Spin-polarized electrons in a Landau level at ν = 1/5 with V₁, V₃, V₅ and V₇ repulsion: bounds in the thermodynamic limit

Spin-polarized electrons are restricted to a Landau level of the infinite plane, at filling ν = 1/5. Pairs of relative angular momentum m have the energies V₁ = 1, V₃ = 0.75, V₅ = 0.5 and V₇ = 0.25, and the others none. The magnetic length is 1. Bound e, the least energy per particle of a translation-invariant state.

Bounds are rounded outwards (lower ones down, upper ones up). Gaps come from the printed numbers.

Uniform Hartree–Fock has e₀ = 2ν Σ V_m = 1. Fourier components b_G of the local filling add Σ b_G² U(G)/(2ν), where U = 4 Σ V_m L_m(G²) exp(−G²/2) = (10 − 30 G² + 25 G⁴ − (29/3) G⁶ + (15/8) G⁸ − (23/120) G¹⁰ + (7/720) G¹² − (1/5040) G¹⁴) exp(−G²/2). These periodic states (the crystals are triangular), averaged over translations, bound e from above. Each shows its first shells with |b_G| > 0.002, with U at the unrounded G, and r collects the other shells and the rounding.
Stripes of wave number 1.05, G ≈ 1.05, 2.10, 3.15: e₀ + (5/2)·[2·0.187²·(−1.825) + 2·0.151²·(−1.170) + 2·0.101²·(−0.910) + r] ≤ 0.494, with r ≈ −0.003.
Electron crystal, G ≈ 1.20, 2.09, 2.41: e₀ + (5/2)·[6·0.139²·(−1.578) + 6·0.067²·(−1.167) + 6·0.047²·(−1.042) + r] ≤ 0.421, with r ≈ −0.0037.
Two-electron bubbles, G ≈ 0.85, 1.48, 1.70: e₀ + (5/2)·[6·0.137²·(−1.263) + 6·0.053²·(−0.954) + 6·0.027²·(−0.884) + r] ≤ 0.538, with r ≈ −0.023.
Three-electron bubbles, G ≈ 0.70, 1.20, 1.39: e₀ + (5/2)·[6·0.136²·0.269 + 6·0.050²·(−1.578) + 6·0.023²·(−1.104) + r] ≤ 0.941, with r ≈ −0.02667.

The pair projector on m has the Fourier transform 4π L_m(q²) exp(−q²/2), with Laguerre's L_m. A positive-definite interaction costs at least its Hartree energy less its self-energy, which for that projector is ν − (−1)^m per particle. Pairs with even m don't occur, so their energies can be changed freely, and the others can be lowered. So use any pair energies w_m with w_m ≤ V_m for odd m and P(x) = Σ w_m L_m(x) ≥ 0 for x = q² ≥ 0. Then e ≥ −(4/5) Σ_even w_m + (6/5) Σ_odd w_m.

The table gives the best such bound, with w_m to six places, as more m are used. It also describes the dual optimum (uncertified): the rings where P = 0, which carry all its structure factor, and its pairs per particle in each channel, which would be 2/5 without correlations.
m ≤ | e ≥ | gap | first rings, q | pairs, m = 1, 3, … | time
0 | 0.000 | 73% | – | – | 5 ms
2 | 0.000 | 73% | – | – | 60 ms
4 | 0.000 | 73% | – | – | 50 ms
6 | 0.000 | 73% | – | – | 50 ms
8 | 0.000 | 73% | – | – | 0.3 s
12 | 0.004 | 72% | 1.21, 2.26, 3.37 | 0.005, 0, 0, 0 | 0.3 s
20 | 0.036 | 66% | 1.18, 2.18, 2.73 | 0.04, 0, 0, 0 | 0.8 s
32 | 0.049 | 64% | 1.17, 2.09, 2.41 | 0.05, 0, 0, 0 | 0.8 s
So 0.049 ≤ e ≤ 0.421, with the lower bound from the row m ≤ 32, whose own certificate isn't printed. Gaps are shares of e₀ − 0.421 = 0.579, and include the trial state's error.

Other fillings, with m ≤ 20:
ν | e ≥ | e ≤ | best state tried
1/6 | 0.000 | 0.193 | electron crystal
1/4 | 0.284 | 0.683 | two-electron bubbles
1/3 | 0.765 | 1.134 | two-electron bubbles
2/5 | 1.178 | 1.534 | three-electron bubbles
1/2 | 1.797 | 2.108 | stripes of wave number 1.05